Replacing the long-range repulsion in a 12-dot piece of the triangular lattice by a short-range lower bound

The dots, with one orbital each, lie on a triangular grid:

     1
   2   3
 4   5   6   7   8
           9      10
            11  12

The 17 nearest-neighbour bonds are 1–2–3, 4–5–6–7–8, 11–12, 1–3, 2–4, 2–5, 3–5, 3–6, 6–9, 7–9, 8–10, 9–11 and 10–12. The Hamiltonian is H = −t Σ hᵢⱼ + U Σ nᵢ↑nᵢ↓ + Σ Vᵢⱼnᵢnⱼ, where hᵢⱼ = Σσ (c†ᵢσ cⱼσ + h.c.) hops along a bond. Here t = 1 and U = 12, so energies are in units of t. The last sum has each pair of dots once. At r spacings apart, Vᵢⱼ is 4/r rounded to 0.01.

E₀ is the lowest energy of this finite extended Hubbard model with four electrons. How much of the repulsion can a short-range model keep, while staying below it as an operator?

Bounds are rounded outwards (lower ones down, upper ones up), and the uniform repulsion W is rounded down. Errors come from the printed numbers.

Up to one-body terms the repulsion is ½Σᵢⱼ Vᵢⱼnᵢnⱼ, with Vᵢᵢ = U. Some of its rows are:
dot 1: 12.00, 4.00, 4.00, 2.00, 2.31, 2.00, 1.51, 1.15, 1.33, 0.92, 1.00, 0.87
dot 2: 4.00, 12.00, 4.00, 4.00, 4.00, 2.31, 1.51, 1.11, 1.51, 0.92, 1.11, 0.92
dot 3: 4.00, 4.00, 12.00, 2.31, 4.00, 4.00, 2.31, 1.51, 2.00, 1.15, 1.33, 1.11
dot 6: 2.00, 2.31, 4.00, 2.00, 4.00, 12.00, 4.00, 2.00, 4.00, 1.51, 2.00, 1.51
dot 7: 1.51, 1.51, 2.31, 1.33, 2.00, 4.00, 12.00, 4.00, 4.00, 2.31, 2.31, 2.00
dot 8: 1.15, 1.11, 1.51, 1.00, 1.33, 2.00, 4.00, 12.00, 2.31, 4.00, 2.00, 2.31

Put xᵢ = nᵢ − ρᵢ, with ρ = (0.42, 0.37, 0.33, 0.42, 0.33, 0.17, 0.23, 0.35, 0.23, 0.4, 0.35, 0.4) rounded from the symmetry-averaged density of H's numerical ground state and adjusted so that Σxᵢ = 0; all eigenvalues below are on such neutral vectors. If V − W is positive semidefinite on them, dropping ½x·(V − W)x can only lower the energy. This is Onsager's argument, and it leaves the repulsion W and a one-body potential. The simpler model's ground state, tried in the full H, also gives an upper bound. A uniform on-site W can be as large as V's least eigenvalue, 6.609, whose charge pattern is (0.04, 0.00, −0.10, −0.04, 0.10, 0.00, 0.42, −0.40, −0.42, 0.39, 0.40, −0.39). With W = 6.6, the dropped term's mean in H's numerical ground state is spread over V's eigenvectors as follows.

eigenvalue v | ⟨x²⟩ along it | ½(v − 6.6)⟨x²⟩
6.609 | 0.3321 | 0.001
6.612 | 0.2422 | 0.001
7.020 | 0.3509 | 0.074
7.261 | 0.3520 | 0.116
7.702 | 0.3270 | 0.180
7.793 | 0.3458 | 0.206
9.410 | 0.2271 | 0.319
10.846 | 0.2003 | 0.425
11.824 | 0.1405 | 0.367
13.007 | 0.1269 | 0.407
19.372 | 0.0237 | 0.151

A small semidefinite program then chooses, for each of three ranges, a W that is positive semidefinite on neutral vectors and makes that mean nearly least, and V − W ⪰ 0 is checked exactly after rounding. The table has one entry of each symmetry class where some W isn't 0.

dot or pair | V | W on-site | W up to one bond | W up to two bonds
1 | 12.00 | 8.14 | 9.92 | 11.59
2 | 12.00 | 6.63 | 8.83 | 11.46
3 | 12.00 | 6.37 | 8.87 | 11.02
6 | 12.00 | 6.81 | 8.71 | 10.38
7 | 12.00 | 6.21 | 8.40 | 9.18
8 | 12.00 | 6.81 | 9.45 | 9.80
10 | 12.00 | 6.65 | 9.19 | 10.43
1–2 | 4.00 | 0 | 1.47 | 3.61
1–3 | 4.00 | 0 | 1.58 | 3.38
2–3 | 4.00 | 0 | 1.10 | 3.36
3–5 | 4.00 | 0 | 1.12 | 3.22
3–6 | 4.00 | 0 | 1.24 | 2.77
6–7 | 4.00 | 0 | 1.02 | 1.86
7–8 | 4.00 | 0 | 1.45 | 1.55
7–9 | 4.00 | 0 | 1.14 | 1.40
8–10 | 4.00 | 0 | 1.66 | 2.23
10–12 | 4.00 | 0 | 1.41 | 2.47
1–4 | 2.00 | 0 | 0 | 1.76
1–5 | 2.31 | 0 | 0 | 1.84
1–6 | 2.00 | 0 | 0 | 1.08
2–6 | 2.31 | 0 | 0 | 1.30
3–7 | 2.31 | 0 | 0 | 0.45
3–9 | 2.00 | 0 | 0 | 0.31
6–8 | 2.00 | 0 | 0 | 0.21
7–10 | 2.31 | 0 | 0 | 0.25
7–11 | 2.31 | 0 | 0 | 0.04
8–12 | 2.31 | 0 | 0 | 0.58

Each interacting model's energy is certified by Cholesky factorization in every spin sector, in about 2.1 s. The best determinant found, which breaks spin symmetry with |n↑ − n↓| up to 0.57, gives 2.713, which is 0.993 above the last row's upper bound. Errors are measured from that bound, as shares of this correlation energy.

W | largest eigenvalue of V − W | dropped term's mean in H's state | Σ⟨nᵢ↑nᵢ↓⟩ in the simpler model | E₀ ≥ | E₀ ≤ | lower bound's error
none (Hartree) | 19.37 | 11.055 | 0.38 | −11.061 | 6.262 | 1287%
uniform on-site | 12.77 | 2.247 | 0.07 | −0.809 | 2.132 | 255%
on-site | 12.55 | 1.910 | 0.07 | −0.487 | 2.175 | 222%
up to one bond | 6.75 | 0.462 | 0.04 | 1.231 | 1.754 | 49%
up to two bonds | 0.72 | 0.142 | 0.04 | 1.576 | 1.722 | 15%
all of V | 0.00 | 0.000 | 0.04 | 1.719 | 1.720 | –

Cutting V off in the fluctuations x, while keeping the one-body potential, isn't safe. Taking U alone or U and the bonds' Vᵢⱼ as W leaves least eigenvalues of −5.39 and −5.88 in V − W, and gives energies of about 6.398 and 1.951, both above E₀.